20 + 2 + 3 unequal charges on the sphere S² with the logarithmic repulsion −ln r

25 classical particles lie on the unit sphere in ℝ³: 20 of kind A with charge q = 1, 2 of kind B with charge q = 2 and 3 of kind C with charge q = 3. A pair at chord distance r has the energy qq′ times −ln r. Enclose the lowest total energy E₀.

Bounds are rounded outwards (lower ones down, upper ones up). Unless stated otherwise, gaps come from the printed bounds.

With t = x·y = 1 − r²/2, two unit charges have f(t) = −½ ln(2 − 2t). The zonal polynomials of S² are P₁ = t, P₂ = (3t² − 1)/2, P₃ = (5t³ − 3t)/2, P₄ = (35t⁴ − 30t² + 3)/8, … By the addition theorem, Σ_ij z_i z_j P_k(t_ij) ≥ 0 for any weights z.

First take z = q. Then any h = Σ c_k P_k ≤ f with c₁, c₂, … ≥ 0 gives E₀ ≥ [1089c₀ − 55h(1)]/2, as Σq = 33 and Σq² = 55. That is the Delsarte–Yudin problem for M = 99/5 ≈ 19.8 equal particles. If their low multipoles vanished, a particle's partners would have Σ t^j = M⟨t^j⟩ − 1, with the uniform average ⟨t^j⟩, that is −1, 5.6, −1, 2.96, −1, 1.8286, … The best h of degree m touches f at the nodes t of their Gauss or Radau rule, with weights w, and proves 27.5 Σ w f. The table uses the unrounded t and w.
m | t (w) | f(t) | lower bound
1 | −0.053 (18.8) | −0.3725 | −192.6
2 | −1 (4.66), 0.258 (14.14) | −0.6931, −0.1971 | −165.4
3 | −0.607 (9.23), 0.480 (9.57) | −0.5836, −0.01963 | −153.23
4 | −1 (2.01), −0.348 (9.35), 0.574 (7.43) | −0.6931, −0.4960, 0.08046 | −149.48
5 | −0.801 (4.86), −0.110 (7.99), 0.633 (5.95) | −0.6408, −0.3985, 0.1547 | −147.87
6 | −1 (0.98), −0.658 (5.35), −0.005 (7.04), 0.652 (5.43) | −0.6931, −0.5993, −0.3491, 0.1808 | −147.52

A single h touches f at the same t for all pairs, whatever their charges. Instead give pairs of the kinds a and b their own h_ab = c_ab + Σ G_k[a, b] P_k ≤ f. If the matrices G_k are positive semidefinite, each multipole term T_k = ½ Σ_ij q_i q_j G_k[a_i, a_j] P_k(t_ij) is nonnegative, and E is a constant plus Σ_pairs qq′(f − h_ab) + Σ T_k. A certificate of degree 3, checked in interval arithmetic, is
h_AA = −0.2456 + 0.637 P₁ + 0.243 P₂ + 0.101 P₃
h_AB = −0.2468 + 0.623 P₁ + 0.228 P₂ + 0.083 P₃
h_AC = −0.2496 + 0.609 P₁ + 0.213 P₂ + 0.069 P₃
h_BB = −0.2495 + 0.61 P₁ + 0.215 P₂ + 0.07 P₃
h_BC = −0.2528 + 0.596 P₁ + 0.2 P₂ + 0.057 P₃
h_CC = −0.257 + 0.583 P₁ + 0.187 P₂ + 0.048 P₃
The G_k pass an exact positivity test, with determinants 2.5×10⁻⁷, 7.2×10⁻⁸, 1.5×10⁻⁷. The constant is qq′c_ab for each pair, less ½q² Σ_k G_k[a, a] for each particle:
E₀ ≥ 190 × (−0.2456) + 80 × (−0.2468) + 180 × (−0.2496) + 4 × (−0.2495) + 36 × (−0.2528) + 27 × (−0.257) − 10 × 0.981 − 4 × 0.895 − 13.5 × 0.818 = −152.8068.

Semidefinite programs give the best certificates. The middle columns are the dual optimum's nearest shell with at least 0.05 partners, as t (partners), and are uncertified.
degree | A around A | A around B | A around C | B around B | B around C | C around C | lower bound | seconds
1 | −0.01 (19) | −0.042 (20) | −0.077 (20) | −0.076 (1) | −0.112 (2) | −0.149 (2) | −192.4 | 0.1
2 | 0.318 (14.8) | 0.272 (14.78) | 0.222 (13.94) | 0.224 (1) | 0.172 (1.47) | 0.117 (1.99) | −165.1 | 0.2
3 | 0.553 (10.16) | 0.495 (9.04) | 0.427 (9.49) | 0.433 (1) | 0.363 (1.15) | 0.29 (1.39) | −152.67 | 0.2
5 | 0.73 (6.11) | 0.648 (5.16) | 0.541 (6.3) | 0.563 (1) | 0.455 (0.87) | 0.349 (1.39) | −146.81 | 0.3
8 | 0.787 (3.88) | 0.68 (5.89) | 0.603 (5.94) | 0.552 (0.47) | 0.466 (0.41) | 0.376 (0.9) | −145.7200 | 0.6
13 | 0.787 (3.72) | 0.692 (5.66) | 0.607 (6.19) | 0.575 (0.9) | −0.07 (0.84) | 0.389 (0.87) | −145.6762 | 0.9
22 | 0.788 (3.47) | 0.692 (6.11) | 0.607 (7.04) | 0.573 (0.54) | −0.065 (1.33) | 0.388 (0.28) | −145.6742 | 2.0

The best of 800 numerical descents (point group C1) has its nearest pairs in these ranges (up to four in a row).
pairs | t (partners) | energy of all such pairs
A around A | 0.83 to 0.69 (4), 0.53 to −0.03 (5.4), −0.1 to −0.99 (9.6) | −44.7361
A around B | 0.72 to 0.68 (4), 0.29 to 0.12 (5.5), 0.01 (0.5), −0.15 (0.5) | −23.9516
A around C | 0.64 to 0.59 (5.67), 0.28 (0.33), 0.17 to −0.03 (5.67), −0.12 (0.33) | −53.3814
B around B | 0.59 (1) | 0.3846
B around C | 0.48 to 0.47 (0.67), −0.16 (0.33), −0.44 (0.33), −0.58 (0.33) | −13.5317
C around C | 0.37 (0.67), −0.19 (0.67), −0.71 (0.67) | −10.4160
So −145.6742 ≤ E₀ ≤ −145.6322. Relative to the correlation energy (the 45.78 saved over random positions), the gap is 4.1% with a single h of degree 6, and with matrices 102% at degree 1, 43% at 2, 15% at 3, 2.6% at 5, 0.19% at 8, 0.096% at 13 and 0.092% at 22.

From unrounded values, the last gap comes from f − h on AA pairs (38%), T₉ (8%), f − h on AC pairs (7%), f − h on AB pairs (6%) and other terms, each no larger (41% in all). In the degree-22 certificate, the top eigenvectors of G₁, G₂, …, times the charges, weight a C 2.81, 2.45, 1.93, 1.29, 0.57, −0.19 times as much as an A, against the charge ratio 3.